The ground-state spin of Fe₁₂ as a 12-site fragment of the face-centred cubic lattice

All 12 sites are Fe³⁺ (s = 5/2). H = Σ J Sᵢ·Sⱼ over 19 bonds (model values, cm⁻¹):
J = 30 on 1–5, 2–5, 2–6, 3–4, 3–7, 3–8, 4–7, 4–8, 5–6, 5–9, 5–10, 6–7, 6–9, 6–10, 7–8, 7–11, 8–11, 8–12, 9–10
Without diagonalizing, which total spin from 0 to 30 has the least energy E(S)? M is the total Sᶻ.

Bounds are rounded outwards (lower ones down, upper ones up). Differences and the percentage come from the printed bounds.

Lieb–Mattis fails on the loop 2–5–6–2, with its 3 antiferromagnetic bonds. A best collinear state turns 3, 4, 5, 6, 11, 12 down and frustrates 3–4, 5–6, 7–8, 9–10, for an energy −3562.5 + 2×750 = −2062.5 and |M| = 0.

S(A) sums the spins on the sites A, and a ⊗ b → c gives the sizes of two spins and of their sum. In a coupled state Sᵢ acts as gᵢS(A) (projection theorem), with g = 1 at first. Joining A to B adds the energy K times the product S(A)·S(B), where K = Σ J gᵢgⱼ over the bonds between them:
  Align S(1,2,9,10) to 10: g = 1/4, inner bonds 30×6.25 = 187.5.
  Align S(3,4,11,12) to 10: g = 1/4, inner bonds 30×6.25 = 187.5.
  S(1,2,9,10) with S₅, 10 ⊗ 5/2 → 15/2: product (63.75 − 110 − 8.75)/2 = −27.5, K = 4×30×(1/4) = 30, energy −825; g scales by (110 − 27.5)/63.75 = 22/17 and −5/17.
  S(1,2,5,9,10) with S₇, 15/2 ⊗ 5/2 → 10: product (110 − 63.75 − 8.75)/2 = 18.75, K = 0, energy 0; g scales by (63.75 + 18.75)/110 = 3/4 and 1/4.
  S(3,4,11,12) with S₈, 10 ⊗ 5/2 → 15/2: product (63.75 − 110 − 8.75)/2 = −27.5, K = 4×30×(1/4) = 30, energy −825; g scales by (110 − 27.5)/63.75 = 22/17 and −5/17.
  S(1,2,5,7,9,10) with S₆, 10 ⊗ 5/2 → 15/2: product (63.75 − 110 − 8.75)/2 = −27.5, K = 3×30×(33/136) + 30×(−15/68) + 30×(1/4) = 1545/68, energy −84975/136; g scales by (110 − 27.5)/63.75 = 22/17 and −5/17.
  S(1,2,5,6,7,9,10) with S(3,4,8,11,12), 15/2 ⊗ 15/2 → 0: product (0 − 63.75 − 63.75)/2 = −63.75, K = 3×30×(11/34)×(11/34) + 30×(−5/17)×(11/34) = 3795/578, energy −56925/136.
So min E ≤ 2×187.5 − 2×825 − 84975/136 − 56925/136 = −78825/34, with S = 0. A matrix-product state certifies E(0) ≤ −2348.5. Any sector with a lower bound above that is out.

Split H − 152M into solvable pieces, whose minima add up to a lower bound. M′ is a piece's own M:
  6 S₂·S₆ − 18M′ is least at 5/2 ⊗ 5/2 → 2: 6×(−5.75) − 18×2 = −70.5; likewise S₇·S₁₁
  8 S₃·S₄ − 40M′ is least at 5/2 ⊗ 5/2 → 4: 8×1.25 − 40×4 = −150; likewise S₉·S₁₀
  30 S₆·S₇ is least at 5/2 ⊗ 5/2 → 0: 30×(−8.75) = −262.5
  18 S₅·S(1,2) − 62M′ is least at 5/2 ⊗ 5 → 5/2: 18×(−15) − 62×(5/2) = −425; likewise S₈·S(11,12)
  4 S₅·S(1,9) − 14M′ is least at 5/2 ⊗ 5 → 5/2: 4×(−15) − 14×(5/2) = −95; likewise S₅·S(1,10), S₈·S(3,12) and S₈·S(4,12)
  4 S₅·S(1,2,9,10) is least at 5/2 ⊗ 10 → 15/2: 4×(−27.5) = −110; likewise S₈·S(3,4,11,12)
  8 S₆·S(2,9) − 36M′ is least at 5/2 ⊗ 5 → 7/2: 8×(−11.5) − 36×(7/2) = −218; likewise S₆·S(2,10), S₇·S(3,11) and S₇·S(4,11)
  4 S(2,5,6)² is least at spin 1/2: 4×0.75 = 3; likewise S(7,8,11)²
  11 S(3,4,7,8)² − 62M′ is least at spin 2: 11×6 − 62×2 = −58; likewise S(5,6,9,10)²
Bonds in several pieces get their full J: 18 + 3×4 = 30 on 1–5; 18 + 8 + 4 = 30 on 2–5; 3×8 + 6 = 30 on 2–6; 22 + 8 = 30 on 3–4, 3–7, 5–6; 22 + 2×4 = 30 on 3–8 (and bonds equivalent by symmetry). The pieces' fields total 62 + 2×14 = 90 on 1, 12; 62 + 2×36 + 18 = 152 on 2, 6, 7, 11; 62 + 40 + 36 + 14 = 152 on 3, 4, 9, 10; 2×62 + 2×14 = 152 on 5, 8. The field missing on single spins costs at most 2×62×(5/2) = 310. Subtract the squares' s(s+1) terms, 980. The sum is −2×70.5 − 2×150 − 262.5 − 2×425 − 4×95 − 2×110 − 4×218 + 2×3 − 2×58 − 310 − 980 = −4425.5, so at M = S, E(S) ≥ −4425.5 + 152S. That reaches −2348.5 at S ≈ 13.66, and excludes S ≥ 14.

A moment bound minimizes ⟨H⟩ requiring only ⟨O†O⟩ ≥ 0 for spin polynomials O of a given degree (at degree 3, scalars and vectors on connected sites), and that S² acts as S(S+1) in the moments used. Optimality adds two facts about a sector's lowest state: ⟨[H, Sᵢ·Sⱼ×Sₖ]⟩ = 0, and ⟨[O, [H, O]]⟩ ≥ 0 for O = Σ c Sᵢ·Sⱼ. Certified bounds on E(S) (costs are for S = 0), with a dash where one wasn't run:
S | multiplets | degree 1 (26 moments, <0.1 s) ≥ | degree 2 (654, 0.7 s) ≥ | + optimality (654, 1 s) ≥ | + degree 3 (2359, 8 s) ≥ | trial ≤
0 | 1,949,156 | −2887.6 | −2357.1 | −2356.9 | −2355.9 | −2348.5
1 | 5,696,691 | −2885.9 | −2355.6 | −2355.5 | −2354.3 | −2347.3
2 | 9,010,561 | −2882.5 | −2352.6 | −2352.4 | −2351.0 | −2344.0
3 | 1.2×10⁷ | −2877.3 | −2347.8 | – | – | –
4 | 1.3×10⁷ | −2870.2 | −2341.2 | – | – | –
5 | 1.4×10⁷ | −2861.0 | −2332.5 | – | – | –
6 | 1.5×10⁷ | −2849.4 | −2321.1 | – | – | –
7 | 1.4×10⁷ | −2835.1 | −2306.6 | – | – | –
8 | 1.3×10⁷ | −2817.4 | −2288.2 | – | – | –
9 | 1.1×10⁷ | −2795.7 | −2264.6 | – | – | –
10 | 9,383,451 | −2768.9 | −2233.8 | – | – | –
11 | 7,582,366 | −2735.0 | −2188.9 | – | – | –
12 | 5,891,666 | −2691.4 | −2123.2 | – | – | –
13 | 4,401,891 | −2633.3 | −2030.4 | – | – | –
The spins not listed are already excluded.

Degree 1 removes none; degree 2 removes S = 3 to 13; optimality removes none; degree 3 removes none. E(0) is enclosed to 7.4 cm⁻¹ (0.32% of 2348.5). The bounds don't decide among S = 0, 1 and 2. The trial energy for S = 1 is 1.2 cm⁻¹ above that for 0, and E(1) is enclosed to 7.

Uncertified, symmetrized ⟨Sᵢ·Sⱼ⟩ at S = 0 in the last relaxation (trial state in brackets), for one bond of each symmetry class: −7.20 (−7.14) on 1–5, −6.71 (−6.71) on 2–5, −6.93 (−6.91) on 2–6, 3.65 (6.25) on 3–4, −6.24 (−6.91) on 3–7, −6.04 (−6.71) on 3–8, 5.78 (5.85) on 5–6, −6.55 (−6.50) on 6–7.